Error bounds on the kinetic energy of thiazole

Thiazole, C₃H₃NS, is the planar ring S–CH–N–CH–CH, numbered 1 to 5 in that order. The ring atoms lie on a circle in the yz plane, with z pointing from its centre to S1 and numbers increasing from +z towards +y, and outside bonds are radial. It has S1–C2 = 1.73, C2–N3 = 1.31, N3–C4 = 1.35, C4–C5 = 1.39, C5–S1 = 1.71 and C–H = 1.09 Å. Ĥ is the Coulomb Hamiltonian of 6 π electrons (38 more are frozen) in 5 orbitals: π₁² π₂² π₃² of Hartree–Fock (RHF) in cc-pVDZ, and the 2 virtual π combinations closest to the STO-3G space. Its rounded integrals define a finite-basis problem, not the continuum one. Energies are in mEh, with totals counted from E(RHF) = −567.303 Eh. The Fock levels are π₁ −560 (26% on N3), π₂ −385 (50% on S1), π₃ −340 (31% each on C4 and C5), π₄ 197 (36% on C2) and π₅ 332 (40% on C4). Percentages are uncertified weights of orbitals on atoms and, below, of vectors in excitations i → a of the RHF determinant (only the largest are listed).

ψ is the lowest of 50 ¹A′ states (in Cs), and A is the kinetic energy, ½Σp² over the 6 active electrons (in Eh). Operators are projected on these states. Atomic orbitals are the valence STO-3G functions, projected on the active orbitals and Löwdin-orthogonalized. Enclose ⟨A⟩ in ψ from the means E, a and standard deviations σ, Δ of Ĥ, A in trial states φ: the normalized Møller–Plesset wavefunctions through a given order. A sharp floor under the second level may be used. Bounds are rounded outwards. Widths are taken from the printed bounds; other table entries, intermediate steps and diagnostics use unrounded values.

As an exception, ratios quoted in the text come from the printed numbers. Bounds on sin θ are rounded up, and the worst-case cos θ down.

The one-electron matrix of A has the rounded eigenvalues 0.997, 1.168, 1.513, 2.381, 2.6. Filling the unrounded ones from either end with 3 pairs gives A₋ = 7.35 ≤ A ≤ A₊ = 12.99. Shell by shell, RHF gives 2×1.160 (π₁) + 2×1.602 (π₂) + 2×1.176 (π₃) ≈ 7.88. The determinant's Δ² = 2×0.287² (π₁ → π₄) + 2×0.221² (π₂ → π₄) + 2×0.211² (π₂ → π₅) + 2×0.188² (π₁ → π₅) + 2×0.172² (π₃ → π₄) + … ≈ 0.696², and its σ² = 199² is 15% π₃² → π₄², 14% π₁ π₃ → π₄ π₅ and 12% π₃² → π₅². The second ¹A′ level (32% π₂ → π₄), rounded down, is β = 247. A verified Cholesky factorization of Ĥ − β plus a rank-one term proves that only ψ lies below it (this step needs the whole matrix, and is not timed below).

Write ψ = φ cos θ + χ sin θ, with χ ⊥ φ. Any admixture of levels above β adds to the spread of φ's energy, so (Temple, Eckart) tan θ ≤ σ/(β − E), which for order 1 is 84.09/(247 + 40.1): at worst, sin θ = 0.2811 and cos θ = 0.9596. If B ⪰ 0 has mean b in φ, Cauchy–Schwarz gives ⟨B⟩ ≥ ⟨ψ|B|φ⟩²/b ≥ (b cos θ − Δ sin θ)²/b for a positive bracket (Weinhold). Here a = 7.926 and Δ = 0.7448. For B = A − 7.35 the bracket is 0.576×0.9596 − 0.7448×0.2811 = 0.343, so ⟨A⟩ ≥ 7.35 + 0.343²/0.576 ≈ 7.55. For B = 12.99 − A the bracket is 5.064×0.9596 − 0.7448×0.2811 = 4.650, so ⟨A⟩ ≤ 12.99 − 4.650²/5.064 ≈ 8.8.

The same steps for each trial state, with the milliseconds taken to find it, give:
φ | dimension | ms | E | σ | a | Δ | sin θ ≤ | lower | upper
RHF | 1 | <0.1 | 0.0 | 199 | 7.877 | 0.696 | 0.627 | A₋ | 10.53
order 1 | 28 | <0.1 | −40.1 | 84.1 | 7.926 | 0.745 | 0.282 | 7.55 | 8.72
order 2 | 50 | 0.1 | −47.5 | 41.3 | 7.969 | 0.799 | 0.139 | 7.75 | 8.29
order 3 | 50 | 0.1 | −49.3 | 21.1 | 7.996 | 0.831 | 0.0712 | 7.88 | 8.14
order 4 | 50 | 0.2 | −49.7 | 10.9 | 8.012 | 0.848 | 0.0367 | 7.95 | 8.09
order 6 | 50 | 0.3 | −49.8 | 2.81 | 8.026 | 0.862 | 0.00948 | 8.009 | 8.043
order 8 | 50 | 0.3 | −49.9 | 0.671 | 8.0297 | 0.866 | 0.00227 | 8.0257 | 8.0337

The RHF value, 7.87651, is first excluded by order 3, and order 8 proves that correlation in this space raises ⟨A⟩ by 0.1491 to 0.1572 Eh. The width at order 8 is 5.2% of 0.153, the distance from RHF's 7.877 to the uncertified true 8.030.

Diagonalization (uncertified) gives E₀ = −49.85 and ⟨A⟩ = 8.03045, and locates the slack. For some of the trial states, the table compares the bound on sin θ that an exact E₀ would allow with the true value, and then shows what the error χ is made of and how much it changes ⟨A⟩:
φ | E − E₀ | Eckart's √((E − E₀)/(β − E₀)) | true sin θ | χ | cosine of χ and (A − a)φ | linear term, sin 2θ ⟨χ, Aφ⟩ | ⟨A⟩ − a
order 1 | 9.8 | 0.19 | 0.12 | 89% doubles | 0.39 | 0.069 | 0.10
order 2 | 2.4 | 0.090 | 0.061 | 79% doubles | 0.55 | 0.053 | 0.062
order 3 | 0.60 | 0.046 | 0.031 | 71% doubles | 0.61 | 0.032 | 0.034
order 4 | 0.16 | 0.023 | 0.016 | 64% doubles | 0.63 | 0.017 | 0.018
order 6 | 0.010 | 0.0059 | 0.0042 | 54% doubles | 0.59 | 0.0042 | 0.0043

At order 2, the bound on sin θ is 2.3 times the truth: it allows for an error only 297 above E₀, while the root-mean-square excitation is 682.

With order 8's sin θ ≤ 0.00227, other observables are bounded too:
observable | range | RHF | a | Δ | lower | upper
π population of S1, the number of electrons in its atomic orbital | [0, 2] | 1.678 | 1.6939 | 0.489 | 1.6916 | 1.6962
double occupancy of S1, n↑n↓ in its atomic π orbital | [0, 1] | 0.7039 | 0.7072 | 0.455 | 0.7051 | 0.7093